A bulk donor with spin–orbit coupling along one axis, in a Zeeman field

In effective atomic units, H = ½p² + 0.2σ_yp_z − σ_z − 1/r, with Pauli matrices σ. Enclose E, the second level with L_z = m = 0 and even parity under z → −z combined with σ_z, in the 3D continuum.

Bounds are rounded outwards (lower ones down, upper ones up). Gaps and percentages come from the printed numbers.

Without the attraction, H₀ has the lowest band ½p² − √((0.2p_z)² + 1²). At its minimum the spin lies along the field, and the energy is E₀ = −1.

Giving 0.48p² to the attraction puts its second level in this sector, n = 2, at −0.125/0.96. Then the band of H₀ − 0.48p² starts at −1. Together, E ≥ −1.1303.

To prove E ≥ ε, show that H − ε has at most one negative eigenvalue. For a share t of the kinetic energy, write H − ε = [t(p² + λ²)/2 − 1/r] + W. The bracket is diagonal in the Sturmians, which are Coulomb functions with the common exponent λ and ⟨1/r⟩ = 1. Its entries are tλn − 1, with n = radial nodes + ℓ + 1, so only the first few are negative. If W ≥ 0, then W ≥ WP(PWP)⁻¹PW for any projector P (Aronszajn), and with P on a few Sturmians that leaves a finite matrix.

Now P takes all Sturmians with n ≤ N. The upper bound is Rayleigh–Ritz's in the same shells, with its own λ, and both are checked in interval arithmetic.
N | functions | λ | t | lower | upper | gap/binding | seconds, given λ
2 | 3 | 0.5 | 0.96 | −1.1324 | −1.1250 | 0.059 | 0.009
3 | 6 | 0.5 | 0.96 | −1.1277 | −1.12611 | 0.013 | 0.009
5 | 15 | 0.6 | 0.7 | −1.126476 | −1.126387 | 7.0e-4 | 0.009
7 | 28 | 0.8 | 0.39 | −1.1264060 | −1.1264030 | 2.4e-5 | 0.01
10 | 55 | 0.8 | 0.39 | −1.1264048449 | −1.1264048392 | 4.5e-8 | 0.01
The binding energy obeys 0.1264048392 ≤ E₀ − E ≤ 0.1264048449, and relative gaps use its lower end. The earlier lower bound falls short of the best upper one by 3.1% (shared kinetic energy).

Keeping only the lowest angular momenta, at N = 7 and the same λ, with t searched afresh:
max ℓ | its weight in ψ at N = 10 (uncertified) | lower | upper
0 | 0.99931 | −1.177 | −1.1249
1 | 6.2e-4 | −1.1345 | −1.12638
2 | 6.6e-5 | −1.1264139 | −1.1264028
3 | 9.9e-8 | −1.1264060 | −1.1264030
4 | 5.9e-9 | −1.1264060 | −1.1264030

The best Ritz function's moments (uncertified) are ⟨1/r⟩ ≈ 0.252, ⟨r⟩ ≈ 5.93, ⟨σ_yp_z⟩ ≈ −0.0143 and ⟨σ_z⟩ ≈ 0.999.

Other levels, bounded the same way:
sector | level | lower | upper | level − E ≥ | ≤
m = 0, odd parity | 1 | −1.12836 | −1.12835 | −0.00196 | −0.00194
m = 1, even parity | 1 | −1.12595 | −1.12594 | 0.00045 | 0.00047
m = 1, odd parity | 1 | −1.05654 | −1.05653 | 0.06986 | 0.06988
m = 0, even parity | 1 | −1.50457 | −1.50456 | −0.37817 | −0.37815

Varying the Zeeman field:
Zeeman field | E₀ | binding at least | at most
0 | −0.02 | 0.12499 | 0.12501
0.5 | −0.5 | 0.12754 | 0.12755
1 | −1 | 0.12640 | 0.12641
2 | −2 | 0.12574 | 0.12576
4 | −4 | 0.12538 | 0.12541
So the binding energy isn't monotonic in it.